Testing whether energies add for a hindered plane rotor

(a) A plane rotor has H = −d²/dθ² + V with V = −4 cos θ + (1/4) cos 3θ, on 2π-periodic functions and in units of its rotational constant. E₀ is its lowest energy. The ground state has no node, so work among states even in θ. With c = cos θ ∈ [−1, 1], V = c³ − 19c/4. Let e₁ and e₂ be the corresponding energies with V replaced by V₁ = c³ and by V₂ = −19c/4. Prove or refute the claim E₀ ≥ e₁ + e₂.
(b) As in (a), with V = −4 cos θ + 4 cos 3θ (which becomes 16c³ − 16c), V₁ = −16c and V₂ = 16c³.

Bounds are rounded outwards (lower ones down, upper ones up). Percentages and bounds on e₁ + e₂ come from the rounded numbers as printed.

(a) Adding the two Hamiltonians counts the kinetic energy twice, so the claim is not automatic. For real W(θ), integrating ‖ψ′ + Wψ‖² by parts gives H = A†A + U, with A = d/dθ + W and U = V + W′ − W². As A†A ≥ 0, H ≥ inf U, and a number lies under U if the difference can be written with no negative term.

For V₁. Take ψ = 1 − c/2, so that ψ′ = (1/2) sin θ. Averaging over the normalized measure, ⟨cⁿ⁺²⟩/⟨cⁿ⟩ = (n + 1)/(n + 2) and odd moments vanish, so ⟨c²⟩ = 1/2 and ⟨c⁴⟩ = 3/8. Then
  norm = ⟨c²/4 − c + 1⟩ = 1/8 + 1 = 9/8
  kinetic = ⟨−c²/4 + 1/4⟩ = −1/8 + 1/4 = 1/8
  potential = ⟨c⁵/4 − c⁴ + c³⟩ = −3/8
and e₁ ≤ (1/8 − 3/8)/(9/8) = −2/9 < −0.22.

For V₂. Take ψ = 1 + 3c + 2c², so that ψ′ = (−4c − 3) sin θ. Averaging over the normalized measure, ⟨cⁿ⁺²⟩/⟨cⁿ⟩ = (n + 1)/(n + 2) and odd moments vanish, so ⟨c²⟩ = 1/2 and ⟨c⁴⟩ = 3/8. Then
  norm = ⟨4c⁴ + 12c³ + 13c² + 6c + 1⟩ = 3/2 + 13/2 + 1 = 9
  kinetic = ⟨−16c⁴ − 24c³ + 7c² + 24c + 9⟩ = −6 + 7/2 + 9 = 13/2
  potential = ⟨−19c⁵ − 57c⁴ − 247c³/4 − 57c²/2 − 19c/4⟩ = −171/8 − 57/4 = −285/8
and e₂ ≤ (13/2 − 285/8)/9 = −233/72 < −3.23.

For V. With W = a sin θ, U = c³ + a²c² + (a − 19/4)c − a², and inf U is largest near a = 1.07. For W = sin θ,
  W′ = c and W² = 1 − c²
  U = c³ + c² − 15c/4 − 1
  U + 77/27 = c³ + c² − 15c/4 + 50/27 = (c − 5/6)²(c + 8/3) ≥ 0
so E₀ ≥ −77/27 > −2.86.

So e₁ + e₂ ≤ −3.45 < −2.86 ≤ E₀, and the claim is true here. Numerically (uncertified) e₁ ≈ −0.242, e₂ ≈ −3.274 and E₀ ≈ −2.610, so the sum is off by 79% of the zero-point energy (1.14).

(b) For V₁. Take ψ = 1 + c, so that ψ′ = −sin θ. Averaging over the normalized measure, ⟨cⁿ⁺²⟩/⟨cⁿ⟩ = (n + 1)/(n + 2) and odd moments vanish, so ⟨c²⟩ = 1/2. Then
  norm = ⟨c² + 2c + 1⟩ = 1/2 + 1 = 3/2
  kinetic = ⟨−c² + 1⟩ = −1/2 + 1 = 1/2
  potential = ⟨−16c³ − 32c² − 16c⟩ = −16
and e₁ ≤ (1/2 − 16)/(3/2) = −31/3 < −10.33.

For V₂. Take ψ = 1 − 4c/3, so that ψ′ = (4/3) sin θ. Averaging over the normalized measure, ⟨cⁿ⁺²⟩/⟨cⁿ⟩ = (n + 1)/(n + 2) and odd moments vanish, so ⟨c²⟩ = 1/2 and ⟨c⁴⟩ = 3/8. Then
  norm = ⟨16c²/9 − 8c/3 + 1⟩ = 8/9 + 1 = 17/9
  kinetic = ⟨−16c²/9 + 16/9⟩ = −8/9 + 16/9 = 8/9
  potential = ⟨256c⁵/9 − 128c⁴/3 + 16c³⟩ = −16
and e₂ ≤ (8/9 − 16)/(17/9) = −8.

For V. With W = ac² sin θ, U = a²c⁶ − a²c⁴ + (3a + 16)c³ − (2a + 16)c, and inf U is largest near a = −1.97. For W = −2c² sin θ,
  W′ = 4c − 6c³ and W² = 4c⁴ − 4c⁶
  U = 4c⁶ − 4c⁴ + 10c³ − 12c
  U + 11/2 = 4c⁶ − 4c⁴ + 10c³ − 12c + 11/2 = (c − 2/3)²[4c²(c + 2/3)² + (c + 1)(266/27 − 4c/9) + 830/567] + (40/63)(c − 31/36)² ≥ 0
so E₀ ≥ −11/2 = −5.5.

So e₁ + e₂ ≤ −18.33 < −5.50 ≤ E₀, and the claim is true here. Numerically (uncertified) e₁ ≈ −13.236, e₂ ≈ −11.569 and E₀ ≈ −2.949, so the sum is off by 681% of the zero-point energy (3.21).